Gap of an XYZ ferromagnet at its factorizing field on the ruby lattice 3.4.6.4

Spins ½ sit on the ruby lattice 3.4.6.4 (each site has 2 hexagon bonds and 2 triangle bonds). H sums a term h over the bonds: P + (3/2)Q, where P projects on |↑↑⟩ − 2|↓↓⟩ and Q on the singlet. Bound the least nonzero level Δ in the limit of large tori.

All bounds are rounded outwards (lower ones down, upper ones up). The percentage width comes from the printed bounds.

In Pauli matrices, h = 5/8 − (23/40)XX′ − (7/40)YY′ − (1/8)ZZ′ − (3/20)(Z + Z′). The two uniform products of |↑⟩ ± (√2/2)|↓⟩ have zero energy, and overlap by 1/3 per site.

Upper bounds. Call one ground state's spin 0 and the orthogonal spin 1. Then h gives 01 the energy 23/20 and 11 the energy 1/5, with amplitude −7/20 for 01 ↔ 10 and −√2/5 for 01 ↔ 11. Waves of a few flips become orthogonal to both ground states on large tori. One flip spread evenly over all sites costs 4 × 4/5 = 16/5. The normalized uniform waves of one flip, two on hexagon bonds and two on triangle bonds have the matrix [[16/5,−2√2/5,−2√2/5], [−2√2/5,71/10,0], [−2√2/5,0,32/5]], whose lowest level gives Δ ≤ 3.03. Bloch waves of all configurations within 1, 2, 3, 4 moves of one flip (18, 74, 329, 1552 per cell, 0.6 s) give 3.03, 3.00, 3.00, 2.99, and 92.4% of the best one's weight is on single flips.

Lower bounds come from H² ≥ γH. In H², products of disjoint bonds are ≥ 0, and adjacent ones obey {h,h′} ≥ −c(h + h′), with c set by the worse parity sector of three spins:
on ↓↑↑, ↑↓↑, ↑↑↓, ↓↓↓: h + h′ = [[19,−15,0,−8], [−15,30,−15,0], [0,−15,19,−8], [−8,0,−8,32]]/20, {h,h′} = [[120,−285,289,−248], [−285,450,−285,240], [289,−285,120,−248], [−248,240,−248,512]]/400, c = 169/380
Also h ≤ h² ≤ (3/2)h. So each bond is left with γ = 1 − 6 × 169/380 ≈ −1.7, which proves nothing.

Knabe's argument squares the star of bonds at each site, which counts each adjacent pair once and each h² twice. The star of 4 has gap ≥ 0.86 (a root of 400x⁴ − 4760x³ + 18937x² − 28338x + 13176). Then each bond is left with γ = 0.86 + 0.86 − 3/2, and Δ ≥ 0.22.
The triangles of bonds have gap 7/5. Square each instead, correct the count of h², and pay c for the adjacent pairs left over. Then the weakest bonds, the hexagon ones, are left with γ = 1 − 6 × 169/380 ≈ −1.7, which proves nothing.

A semidefinite program instead splits H² − γH, sharing out its nearby products and each P and Q among clusters so that every cluster's operator is ≥ 0:
clusters added | shapes so far | unknown weights | Δ ≥ | seconds
three connected sites | 4 | 12 | fails (≈ −0.59) | 0.02
a site with its neighbours and all their mutual bonds | 5 | 24 | 0.717 | 0.07
loops of 3, 4 and 6 sites | 7 | 36 | 1.38 | 0.1
all connected sets of 4 | 16 | 113 | 1.38 | 0.3
all connected sets of 5 | 42 | 484 | 1.60 | 1
Without the products of disjoint bonds, the last row would give 0.680.

So 1.60 ≤ Δ ≤ 2.99, a width of 46% of the upper bound.